Certified bond orders and spin densities of a C₁₁H₁₁ radical with one hexagon in the Hubbard model

The molecule is C₁₁H₁₁, with the SMILES [CH2]C=CC=Cc1ccccc1. Its 11 carbons, numbered in that order, have one π orbital each, and the 11 bonds are 1–2–…–11 and 6–11. The Hamiltonian is H = −t Σ hᵢⱼ + U Σ nᵢ↑nᵢ↓, where hᵢⱼ = Σσ (c†ᵢσ cⱼσ + h.c.) hops along a bond. Here t = 1 and U = 2, so energies are in units of t.

Consider the lowest state of this finite lattice model with 11 π electrons and total spin S = Sᶻ = 1/2, or the equal mixture if there are several. We bound its expectation values of 12 local operators X, such as h₁₂, Sᶻ₁, n₁↑n₁↓ and S₁·S₂. A bond's order is ⟨hᵢⱼ⟩/2.

Bounds are rounded outwards (lower ones down, upper ones up, after a tiny safety margin that can shift even round values). Ratios and percentages come from the printed numbers.

The Hückel levels are ±2.157, ±1.732, ±1.314, ±1, ±0.789 and 0, so 11 free electrons leave an open shell, with one in the orbital at 0. Atom by atom, the frontier orbital is (0.52, 0, −0.52, 0, 0.52, 0, −0.26, 0, 0.26, 0, −0.26) at 0. A Lanczos vector of spin 1/2 over 213,444 determinants shows that the lowest doublet has ⟨H⟩ ≤ −9.3929, against −8.7066 for the best determinant found, a correlation energy of 0.6863. So that doublet's ⟨X⟩ lies between the least and greatest values over all moments that obey its ceiling on ⟨H⟩, make ⟨A†B⟩ a positive semidefinite matrix, and have ⟨A†Z⟩ = 0 for Z = Σnᵢ − 11 and the total Sᶻ − 1/2 and S⁺. They are also invariant under particle–hole conjugation and the symmetry (7↔11, 8↔10). A and B run over 1, cᵢσ, nᵢ, nᵢ↑nᵢ↓, cᵢ↑cᵢ↓ and the spins Sᵢ and the families below, together with adjoints, spin-rotated images and i ↔ j.

level | added | moments | ⟨H⟩ ≥ | room under the ceiling | room/correlation energy | seconds for all X
1 | nᵢ↓cᵢ↑ on the 11 atoms | 443 | −9.8177 | 0.4248 | 62% | 7.1
2 | Sᶻᵢcⱼ↑ + S⁻ᵢcⱼ↓ on the 11 bonds | 833 | −9.5828 | 0.1899 | 28% | 26
3 | Sᶻᵢcₖ↑ + S⁻ᵢcₖ↓ on the 12 pairs i, k two bonds apart; c†ᵢσ cⱼσ′ and cᵢσ cⱼσ′ on the 11 bonds | 1982 | −9.5129 | 0.1200 | 17% | 180
4 | stationarity conditions, ⟨[H, A†B]⟩ = 0, true of any eigenstate, for A and B of the form cᵢ↑ or nᵢ↓cᵢ↑ | 2078 | −9.5100 | 0.1171 | 17% | 250

Each end of each interval on ⟨X⟩ has its own verified certificate.

X | free electrons | level 1 | level 2 | level 3 | level 4 | symmetry-averaged trial state
h₁₂ | 1.621 | [0.39, 1.96] | [0.75, 1.87] | [0.905, 1.813] | [1.101, 1.666] | 1.476
h₂₃ | 1.102 | [0.16, 1.78] | [0.44, 1.61] | [0.553, 1.511] | [0.745, 1.312] | 1.039
h₃₄ | 1.279 | [0.22, 1.82] | [0.54, 1.68] | [0.667, 1.598] | [0.821, 1.452] | 1.169
h₄₅ | 1.351 | [0.27, 1.86] | [0.62, 1.73] | [0.764, 1.663] | [0.914, 1.526] | 1.291
h₅₆ | 0.975 | [0.08, 1.65] | [0.35, 1.44] | [0.461, 1.331] | [0.627, 1.165] | 0.872
h₁₂ − h₅₆ | 0.646 | [−0.76, 1.57] | [−0.32, 1.26] | [−0.116, 1.128] | [0.159, 0.896] | 0.604
Sᶻ₁ | 0.133 | [−0.25, 0.49] | [−0.19, 0.43] | [−0.095, 0.387] | [−0.014, 0.304] | 0.186
Sᶻ₄ | 0.000 | [−0.24, 0.37] | [−0.22, 0.25] | [−0.168, 0.168] | [−0.135, 0.095] | −0.061
n₁↑n₁↓ | 0.232 | [0.00, 0.35] | [0.03, 0.25] | [0.052, 0.216] | [0.089, 0.163] | 0.130
n₆↑n₆↓ | 0.250 | [0.05, 0.36] | [0.105, 0.282] | [0.124, 0.261] | [0.153, 0.235] | 0.195
S₁·S₂ | −0.246 | [−0.70, 0.70] | [−0.58, −0.07] | [−0.536, −0.144] | [−0.456, −0.225] | −0.374
S₅·S₆ | −0.089 | [−0.66, 0.66] | [−0.39, 0.07] | [−0.317, 0.029] | [−0.274, 0.010] | −0.116

Level 3 proves that the interaction lowers ⟨n₁↑n₁↓⟩. Level 4 proves that bond 1–2 has a higher order than 5–6. No level proves that the interaction lowers ⟨S₁·S₂⟩ or that the spin density on atom 4 is negative, as in the trial state. Subtracting level 4's intervals of h₁₂ and h₅₆ would give [−0.064, 1.039], 1.50 times as wide as bounding the difference itself. Stationarity narrows the intervals by 18% for S₅·S₆ up to 55% for n₁↑n₁↓.

A worse trial state raises the ceiling. At level 3 the interval for h₅₆ then grows like this:

ceiling raised by | room | interval | width/√room
0 | 0.1200 | [0.461, 1.331] | 2.5
0.1 | 0.2200 | [0.296, 1.463] | 2.5
0.4 | 0.5200 | [−0.048, 1.697] | 2.4
2 | 2.1200 | [−1.054, 2.001] | 2.1

From the first row to the third, the width goes as the room to the power 0.47, near the ½ expected if the least energy at fixed ⟨X⟩ is quadratic in ⟨X⟩.